Delsarte–Yudin bounds for 50 particles on the sphere S² with the double-Gaussian potential exp(−1.5r²) − 0.25 exp(−0.375r²)

N = 50 classical particles lie on the unit sphere in ℝ³, and r is the chord between two. The energy E sums exp(−1.5r²) − 0.25 exp(−0.375r²) over all 1225 pairs, and E₀ is its minimum. Particles may coincide.

Bounds, including those on the energy's second difference in N, are rounded outwards (lower ones down, upper ones up). Gaps and the slack on the trial come from the printed bounds, and shares of the slack are rounded so that they add up.

Write exp(−1.5r²) − 0.25 exp(−0.375r²) as f(t), with t = x·y = 1 − r²/2. The zonal polynomials of S² are P₁ = t, P₂ = (3t² − 1)/2, P₃ = (5t³ − 3t)/2, P₄ = (35t⁴ − 30t² + 3)/8, P₅ = (63t⁵ − 70t³ + 15t)/8, … By the addition theorem, each structure factor S_k = 1 + (1/25) Σ_pairs P_k(t) is a sum of squares. For h = Σ c_k P_k,
E = 1250 c₀ − 25 h(1) + Σ_pairs (f − h) + 25 Σ_(k≥1) c_k S_k,
so E₀ ≥ 1250 c₀ − 25 h(1) if h ≤ f and c₁, c₂, … ≥ 0. Numerically f = 0.0368 + 0.241 P₁ + 0.250 P₂ + 0.141 P₃ + 0.0568 P₄ + 0.0179 P₅ + 0.00469 P₆ + 0.00105 P₇ + 0.000204 P₈ + … No coefficient with 1 ≤ k ≤ 20 is below −10⁻⁵.

Linear programs find h, and interval arithmetic proves h ≤ f. The dual optimum (uncertified) gives a particle w partners at each contact point t, and its first negative S_k shows the least degree worth trying next.
degree | t (w) with w ≥ 0.01 | f(t) | lower bound | next S_k ≤ −0.002 (k ≤ 30) | seconds
1 | −0.02 (49) | −0.069 | −86 | S₂ = −23 | 0.07
2 | −1 (12.2), 0.306 (36.8) | −0.053, −0.024 | −38.4 | S₃ = −25 | 0.06
3 | −0.587 (24.4), 0.543 (24.6) | −0.067, 0.076 | 5.7 | S₄ = −17 | 0.06
4 | −1 (5.4), −0.307 (25), 0.652 (18.6) | −0.053, −0.074, 0.159 | 20.50 | S₅ = −18 | 0.04
5 | −0.78 (13.5), −0.026 (21.7), 0.733 (13.8) | −0.061, −0.07, 0.244 | 25.80 | S₆ = −14 | 0.05
7 | −0.866 (8.4), −0.361 (15.8), 0.298 (15.9), 0.812 (9) | −0.058, −0.073, −0.026, 0.352 | 27.1714 | S₈ = −11 | 0.05
9 | −0.911 (5.6), −0.561 (11.4), −0.047 (13.6), 0.472 (11.7), 0.846 (6.7) | −0.056, −0.068, −0.071, 0.037, 0.407 | 27.21822 | S₁₀ = −7.4 | 0.06
12 | −1 (0.51), …, −0.3 (10.4), 0.135 (11), 0.548 (9.3), 0.857 (5.9) | −0.053, …, −0.074, −0.056, 0.08, 0.427 | 27.21904 | S₁₅ = −6.8 | 0.06
30 | −0.953 (2.9), …, 0.198 (4.6), 0.492 (5.6), 0.608 (4.2), 0.859 (5.7) | −0.055, …, −0.047, 0.047, 0.122, 0.43 | 27.21904 | – | 0.1

The best of 87 descents has, numerically, the point group D2, 13 kinds of site and the Delaunay coordinations 5 (×12), 6 (×38), with t from −1 to 0.883. Its S_k start 0, 0, 0, 2×10⁻⁸, 2×10⁻⁸, 4×10⁻⁷, 9×10⁻⁷, 0.0010. Its verified energy gives 27.21904 ≤ E₀ ≤ 27.21909. Random positions average 45.05, so the correlation energy (the amount that the upper bound saves) is 17.83. Relative to the correlation energy, the gap is 635% at degree 1, 368% at 2, 121% at 3, 38% at 4, 8.0% at 5, 0.27% at 7, 0.0049% at 9, 0.00028% at 12 and 0.00028% at 30.

A short certificate is exactly
h = 0.0367725 + 0.24133 P₁ + 0.249906 P₂ + 0.141298 P₃ + 0.056756 P₄ + 0.017922 P₅ + 0.004678 P₆ + 0.001038 P₇ + 0.000196 P₈ + 0.00003 P₉,
with h ≤ f proved on 13 subintervals. It has h(1) = 0.7499265 against f(1) = 0.75, so E₀ ≥ 27.21746. Its slack on the trial is 0.00163. From unrounded values, the S_k supply 0.7% of that. The table shares out the rest, assigning the trial's pairs to the nearest local minimum of f − h.
t | P₁, P₂, P₃, P₄, P₅, P₆, P₇, P₈, P₉ | f | h | pairs | share of slack
−0.923 | −0.923, 0.778, −0.581, 0.356, −0.126, −0.084, 0.251, −0.361, 0.407 | −0.0559759 | −0.0559762 | 175 | 18.4%
−0.558 | −0.558, −0.033, 0.403, −0.368, 0.048, 0.258, −0.308, 0.097, 0.172 | −0.0683734 | −0.0683741 | 272 | 20.4%
−0.035 | −0.035, −0.498, 0.052, 0.37, −0.065, −0.304, 0.076, 0.261, −0.085 | −0.0702075 | −0.0702082 | 318 | 21.8%
0.471 | 0.471, −0.167, −0.445, −0.242, 0.151, 0.332, 0.161, −0.149, −0.275 | 0.0364128 | 0.0364118 | 286 | 25.8%
0.847 | 0.847, 0.576, 0.249, −0.064, −0.296, −0.406, −0.386, −0.257, −0.068 | 0.4090180 | 0.4090179 | 174 | 12.9%

The same h gives E₀ ≥ 0.01838625N² − 0.37496325N for every N.
N | lower | upper
48 | 24.36368 | 24.36512
49 | 25.77218 | 25.77380
50 | 27.21746 | 27.21909
51 | 28.69951 | 28.70128
52 | 30.21833 | 30.22014
With the best bounds for 50, this puts E₀(51) − 2E₀(50) + E₀(49) between 0.0335 and 0.0370.